A sum of squares for the transverse-field Ising model on two tetrahedra that share an edge

Each site has a spin ½ with Pauli matrices X, Y, Z, and a string is a product of these. Enclose the lowest eigenvalue E₀ of
  (a) H = −2Z₁Z₂ − 2Z₁Z₃ − 2Z₁Z₄ − 2Z₂Z₃ − 2Z₂Z₄ − 2Z₃Z₄ − 2Z₃Z₅ − 2Z₃Z₆ − 2Z₄Z₅ − 2Z₄Z₆ − 2Z₅Z₆ − 4X₁ − 4X₂ − X₃ − X₄ − 4X₅ − 4X₆
  (b) H = −4Z₁Z₂ − 4Z₁Z₃ − 4Z₁Z₄ − 4Z₂Z₃ − 4Z₂Z₄ − 4Z₃Z₄ − 4Z₃Z₅ − 4Z₃Z₆ − 4Z₄Z₅ − 4Z₄Z₆ − 4Z₅Z₆ − 5X₁ − 5X₂ − 5X₃ − 5X₄ − 5X₅ − 5X₆

Bounds are rounded outwards (lower ones down, upper ones up). Unless stated otherwise, percentages come from the rounded numbers as printed.

(a) Giving each term its own lowest eigenvalue, E₀ ≥ −40. The aim is to write the energy as a constant plus squares A†A, whose means cannot be negative. H is unchanged by the site permutations (1 5 2 6), (1 2) and (3 4). Average the ground state over the group that these generate, and write ≃ between operators that then have equal means. Then H ≃ −4Z₁Z₂ − 16Z₁Z₃ − 2Z₃Z₄ − 16X₁ − 2X₃. In A†A, two strings with real coefficients leave a cross term only if they commute, and a relative factor i reverses that. Take
  A₁ = 11 − Z₁Z₂ − 9Z₂Z₃ + Z₂Z₄ − 7X₂ + iZ₂Y₃ − iZ₂Y₄
    A₁†A₁ = 255 − 22Z₁Z₂ − 198Z₂Z₃ + 22Z₂Z₄ − 154X₂ + 18Z₁Z₃ − 2Z₁Z₄ − 18Z₃Z₄ − 18X₃ − 2X₄ − 14Y₂Y₃ + 14Y₂Y₄ − 2Y₃Y₄ ≃ 255 − 22Z₁Z₂ − 160Z₁Z₃ − 154X₁ − 18Z₃Z₄ − 20X₃ − 2Y₃Y₄
Let W = A₁†A₁, and compare it with the energy term by term:
operator | coefficient in W | in 10H
Z₁Z₂ | −22 | −40
Z₁Z₃ | −160 | −160
Z₃Z₄ | −18 | −20
X₁ | −154 | −160
X₃ | −20 | −20
Y₃Y₄ | −2 | 0
1 | 255 | 0
So 10H ≃ W − 255 − 18Z₁Z₂ − 2Z₃Z₄ − 6X₁ + 2Y₃Y₄. As ⟨W⟩ ≥ 0 and no string's mean exceeds 1 in size, E₀ ≥ (−255 − 18 − 2 − 6 − 2)/10 = −283/10 = −28.3.

For an upper bound, take these blocks side by side (unnormalized, with Z = 1 on ↑):
  |↑↑⟩ + 2|↑↓⟩ + 2|↓↑⟩ + 6|↓↓⟩ on sites 1 and 2, with ⟨X₁⟩ = ⟨X₂⟩ = 28/45, ⟨Z₁⟩ = ⟨Z₂⟩ = −7/9, ⟨Z₁Z₂⟩ = 29/45
  |↓↑⟩ + 3|↓↓⟩ on sites 3 and 6, with ⟨X₃⟩ = 0, ⟨Z₃⟩ = −1, ⟨X₆⟩ = 3/5, ⟨Z₆⟩ = −4/5, ⟨Z₃Z₆⟩ = 4/5
  |↓↑⟩ + 3|↓↓⟩ on sites 4 and 5, with ⟨X₄⟩ = 0, ⟨Z₄⟩ = −1, ⟨X₅⟩ = 3/5, ⟨Z₅⟩ = −4/5, ⟨Z₄Z₅⟩ = 4/5
A term's mean is the product of its parts' means in the blocks. This gives ⟨H⟩ = −2·(29/45) − 2·(−7/9)·(−1) − 2·(−7/9)·(−1) − 2·(−7/9)·(−1) − 2·(−7/9)·(−1) − 2·(−1)·(−1) − 2·(−1)·(−4/5) − 2·(4/5) − 2·(4/5) − 2·(−1)·(−4/5) − 2·(−4/5)·(−4/5) − 4·(28/45) − 4·(28/45) − 4·(3/5) − 4·(3/5) = −6068/225 ≤ −26.9688.

Hence −28.3 ≤ E₀ ≤ −26.9688, a gap of 4.9% of the trial energy's depth below the spectrum's mean (at 0). Numerically (uncertified) E₀ ≈ −27.1728, so the lower bound has 85% of the slack.

(b) Term by term, E₀ ≥ −74. Average as before. Then H ≃ −8Z₁Z₂ − 32Z₁Z₃ − 4Z₃Z₄ − 20X₁ − 10X₃. Take
  A₁ = 7 − 2Z₁Z₂ − 6Z₁Z₄ − X₂ − X₄ + 3iY₁Z₄ + iZ₃Y₄
    A₁†A₁ = 101 − 28Z₁Z₂ − 84Z₁Z₄ − 14X₂ − 14X₄ + 24Z₂Z₄ + 4Z₁Z₂X₄ − 12X₁Z₂Z₄ + 12Z₁X₂Z₄ − 36X₁ − 12Z₁Z₃X₄ + 2X₂X₄ − 6Y₁Y₄ + 2Z₃Z₄ ≃ 101 − 28Z₁Z₂ − 60Z₁Z₃ − 50X₁ − 14X₃ + 4Z₁Z₂X₃ − 12Z₁Z₃X₄ + 2X₁X₃ − 6Y₁Y₃ + 2Z₃Z₄
  A₂ = 4 − 2Z₄Z₅ − 4Z₄Z₆ + 2Z₅Z₆ − 6X₄ − 2iY₁Z₄ − 4iZ₃Y₄ − iY₄Z₅
    A₂†A₂ = 97 − 44Z₄Z₅ − 40Z₄Z₆ + 32Z₅Z₆ − 44X₄ + 16Z₃X₄Z₅ + 32Z₃X₄Z₆ − 16X₄Z₅Z₆ + 24Y₁Y₄ − 48Z₃Z₄ + 8Z₃Z₅ ≃ 97 − 76Z₁Z₃ + 32Z₁Z₂ − 44X₃ + 48Z₁Z₃X₄ − 16Z₁Z₂X₃ + 24Y₁Y₃ − 48Z₃Z₄
Let W = 4A₁†A₁ + A₂†A₂:
operator | in W | in 10H
Z₁Z₂ | 4·(−28) + 32 = −80 | −80
Z₁Z₃ | 4·(−60) − 76 = −316 | −320
Z₃Z₄ | 4·2 − 48 = −40 | −40
X₁ | 4·(−50) = −200 | −200
X₃ | 4·(−14) − 44 = −100 | −100
Z₁Z₂X₃ | 4·4 − 16 = 0 | 0
Z₁Z₃X₄ | 4·(−12) + 48 = 0 | 0
X₁X₃ | 4·2 = 8 | 0
Y₁Y₃ | 4·(−6) + 24 = 0 | 0
1 | 4·101 + 97 = 501 | 0
So 10H ≃ W − 501 − 4Z₁Z₃ − 8X₁X₃. Thus E₀ ≥ (−501 − 4 − 8)/10 = −513/10 = −51.3.

For an upper bound, take these blocks side by side:
  5|↑⟩ + |↓⟩ on site 1, with ⟨X₁⟩ = 5/13, ⟨Z₁⟩ = 12/13
  5|↑⟩ + |↓⟩ on site 2, with ⟨X₂⟩ = 5/13, ⟨Z₂⟩ = 12/13
  7|↑⟩ + |↓⟩ on site 3, with ⟨X₃⟩ = 7/25, ⟨Z₃⟩ = 24/25
  7|↑⟩ + |↓⟩ on site 4, with ⟨X₄⟩ = 7/25, ⟨Z₄⟩ = 24/25
  5|↑⟩ + |↓⟩ on site 5, with ⟨X₅⟩ = 5/13, ⟨Z₅⟩ = 12/13
  5|↑⟩ + |↓⟩ on site 6, with ⟨X₆⟩ = 5/13, ⟨Z₆⟩ = 12/13
This gives ⟨H⟩ = −4·(12/13)·(12/13) − 4·(12/13)·(24/25) − 4·(12/13)·(24/25) − 4·(12/13)·(24/25) − 4·(12/13)·(24/25) − 4·(24/25)·(24/25) − 4·(24/25)·(12/13) − 4·(24/25)·(12/13) − 4·(24/25)·(12/13) − 4·(24/25)·(12/13) − 4·(12/13)·(12/13) − 5·(5/13) − 5·(5/13) − 5·(7/25) − 5·(7/25) − 5·(5/13) − 5·(5/13) ≤ −49.3521.

Hence −51.3 ≤ E₀ ≤ −49.3521, a gap of 3.9% of the trial energy's depth below the spectrum's mean (at 0). Numerically E₀ ≈ −49.5340, so the lower bound has 91% of the slack. Of the unrounded lower bound's slack in the ground state, in shares rounded to add up, the squares in turn hold 19%, 40%, and the leftover terms 41%.